Critical couplings of the tail 1/r³ + 4/r⁴ outside a hard core in two dimensions, from Birman–Schwinger traces

In the continuum in two dimensions, H = −∇² − g v(r) (ħ = 1, mass ½), with v(r) = 1/r³ + 4/r⁴ outside a hard core at r = 1, where the wavefunction vanishes. Bound states with |m| = 1 appear at couplings g₁ < g₂ < …. Bound the first two from the sums Tₙ = Σⱼ gⱼ⁻ⁿ, then repeat for |m| = 2 and for |m| = 3.

Bounds are rounded outwards (lower ones down, upper ones up). Percentages come from the printed numbers.

At zero energy the decaying radial function is f/r, with f″ − f′/r = −g v f and f(∞) = 1. It fits the core when the Jost function D(g) = f(1) vanishes. In f = Σ(−g)ⁿfₙ, with f₀ = 1, the step from v fₙ to fₙ₊₁ turns r^(−p) into r^(2−p)/((p − 2)p). With D = Σ(−g)ⁿdₙ:

v f₀ = 1/r³ + 4/r⁴
f₁ = 1/(3r) + 1/(2r²)
d₁ = 1/3 + 1/2 = 5/6 ≈ 0.8333333
v f₁ = 1/(3r⁴) + 11/(6r⁵) + 2/r⁶
f₂ = 1/(24r²) + 11/(90r³) + 1/(12r⁴)
d₂ = 1/24 + 11/90 + 1/12 = 89/360 ≈ 0.2472222
v f₂ = 1/(24r⁵) + 13/(45r⁶) + 103/(180r⁷) + 1/(3r⁸)
f₃ = 1/(360r³) + 13/(1080r⁴) + 103/(6300r⁵) + 1/(144r⁶)
d₃ = 1/360 + 13/1080 + 103/6300 + 1/144 = 2881/75600 ≈ 0.03810847
v f₃ = 1/(360r⁶) + 5/(216r⁷) + 1219/(18900r⁸) + 1823/(25200r⁹) + 1/(36r¹⁰)
f₄ = 1/(8640r⁴) + 1/(1512r⁵) + 1219/(907200r⁶) + 1823/(1587600r⁷) + 1/(2880r⁸)
d₄ = 1/8640 + 1/1512 + 1219/907200 + 1823/1587600 + 1/2880 = 1531/423360 ≈ 0.003616308
d₅ ≈ 0.0002330656, d₆ ≈ 0.00001088155

Decimals are shown rounded, and later steps use unrounded values. D is the determinant Π(1 − g/gⱼ) of a positive kernel, so T₁ = d₁, T₂ = d₁T₁ − 2d₂, and so on by Newton's identities:

T₂ = 25/36 − 89/180 = 1/5 = 0.2
T₃ = 1/6 − 89/432 + 2881/25200 = 1417/18900 ≈ 0.07497354
T₄ = 1417/22680 − 89/1800 + 2881/90720 − 1531/105840 = 96289/3175200 ≈ 0.03032533
T₅ ≈ 0.01250942, T₆ ≈ 0.005190215

Positivity means Tₙ^(−1/n) < g₁ < Tₙ₋₁/Tₙ. By Bonferroni's inequalities, the first zero of D cut off at order n is a lower bound for odd n and an upper one for even n. A validated node count gives 2.403778 < g₁ < 2.403779, and brackets give each printed bound's relative error, from the middle of that interval.

n | Tₙ^(−1/n) | Tₙ₋₁/Tₙ | zero at order n
1 | 1.20 (50%) | none | 1.20 (50%)
2 | 2.23 (7.2%) | 4.17 (73%) | none
3 | 2.371 (1.4%) | 2.67 (11%) | 2.05 (15%)
4 | 2.3963 (0.31%) | 2.473 (2.9%) | 2.61 (8.6%)
5 | 2.4018 (0.082%) | 2.425 (0.88%) | 2.390 (0.57%)
6 | 2.40326 (0.022%) | 2.4102 (0.27%) | 2.4050 (0.051%)

Four traces also define a 2×2 Ritz problem, (T₁ − gT₂)(T₃ − gT₄) = (T₂ − gT₃)², or g² − 23.14326g + 50.62211 = 0. Its roots G₁ ≈ 2.4458 and G₂ ≈ 20.697 give g₁ ≤ 2.446, 1.6 times closer than T₃/T₄, and g₂ ≤ 20.7. Taking G₂⁻⁴ ≈ 5.45×10⁻⁶ out of T₄ raises that trace's bound from 2.39634 to g₁ ≥ 2.39644, which removes 1.3% of its error. Taking G₁⁻² ≈ 0.16717 out of T₂ gives g₂ ≥ 5.51, which is 25% below the node count's g₂ ≈ 7.3231.

For |m| = 2, the divisor is (p − 2)(p + 2):
v f₀ = 1/r³ + 4/r⁴
f₁ = 1/(5r) + 1/(3r²)
d₁ = 1/5 + 1/3 = 8/15 ≈ 0.5333333
v f₁ = 1/(5r⁴) + 17/(15r⁵) + 4/(3r⁶)
f₂ = 1/(60r²) + 17/(315r³) + 1/(24r⁴)
d₂ = 1/60 + 17/315 + 1/24 = 283/2520 ≈ 0.1123016
v f₂ = 1/(60r⁵) + 38/(315r⁶) + 649/(2520r⁷) + 1/(6r⁸)
f₃ = 1/(1260r³) + 19/(5040r⁴) + 649/(113400r⁵) + 1/(360r⁶)
d₃ = 1/1260 + 19/5040 + 649/113400 + 1/360 = 2963/226800 ≈ 0.01306437
v f₃ = 1/(1260r⁶) + 1/(144r⁷) + 337/(16200r⁸) + 2911/(113400r⁹) + 1/(90r¹⁰)
f₄ = 1/(40320r⁴) + 1/(6480r⁵) + 337/(972000r⁶) + 2911/(8731800r⁷) + 1/(8640r⁸)
d₄ = 1/40320 + 1/6480 + 337/972000 + 2911/8731800 + 1/8640 ≈ 0.0009749503
T₂ = 64/225 − 283/1260 = 377/6300 ≈ 0.05984127
T₃ = 754/23625 − 283/4725 + 2963/75600 = 157/14000 ≈ 0.01121429
T₄ = 157/26250 − 106691/15876000 + 2963/425250 − 2043137/523908000 = 1524931/654885000 ≈ 0.002328548
Then g² − 42.02407g + 176.6889 = 0, so 4.552 ≤ g₁ ≤ 4.74 and, from T₃, 8.1 ≤ g₂ ≤ 37.3.

For |m| = 3, the divisor is (p − 2)(p + 4):
v f₀ = 1/r³ + 4/r⁴
f₁ = 1/(7r) + 1/(4r²)
d₁ = 1/7 + 1/4 = 11/28 ≈ 0.3928571
v f₁ = 1/(7r⁴) + 23/(28r⁵) + 1/r⁶
f₂ = 1/(112r²) + 23/(756r³) + 1/(40r⁴)
d₂ = 1/112 + 23/756 + 1/40 = 139/2160 ≈ 0.06435185
v f₂ = 1/(112r⁵) + 25/(378r⁶) + 1109/(7560r⁷) + 1/(10r⁸)
f₃ = 1/(3024r³) + 5/(3024r⁴) + 1109/(415800r⁵) + 1/(720r⁶)
d₃ = 1/3024 + 5/3024 + 1109/415800 + 1/720 = 5023/831600 ≈ 0.006040164
v f₃ = 1/(3024r⁶) + 1/(336r⁷) + 3859/(415800r⁸) + 10027/(831600r⁹) + 1/(180r¹⁰)
f₄ = 1/(120960r⁴) + 1/(18480r⁵) + 3859/(29937600r⁶) + 10027/(75675600r⁷) + 1/(20160r⁸)
d₄ = 1/120960 + 1/18480 + 3859/29937600 + 10027/75675600 + 1/20160 ≈ 0.0003733841
T₂ = 121/784 − 139/1080 = 2713/105840 ≈ 0.02563303
T₃ = 29843/2963520 − 1529/60480 + 5023/277200 = 79039/27165600 ≈ 0.002909525
T₄ = 79039/69148800 − 377107/228614400 + 5023/2116800 − 2034437/1362160800 ≈ 0.0003728796
Then g² − 65.80827g + 444.7489 = 0, so 7.196 ≤ g₁ ≤ 7.65 and, from T₃, 11.4 ≤ g₂ ≤ 58.2.

In these two cases node counts give g₁ ≈ 4.5854 and 7.2854, and g₂ ≈ 11.376 and 15.931, so g₂/g₁ goes from 3.05 to 2.48 and 2.19. Bargmann's 1/T₁ now falls short of g₁ by 59% and 65%, and T₂^(−1/2) by 11% and 14%. These intervals don't order the second |m| = 1 level and the first |m| = 3 level, which the node count puts at g ≈ 7.3231 and 7.2854.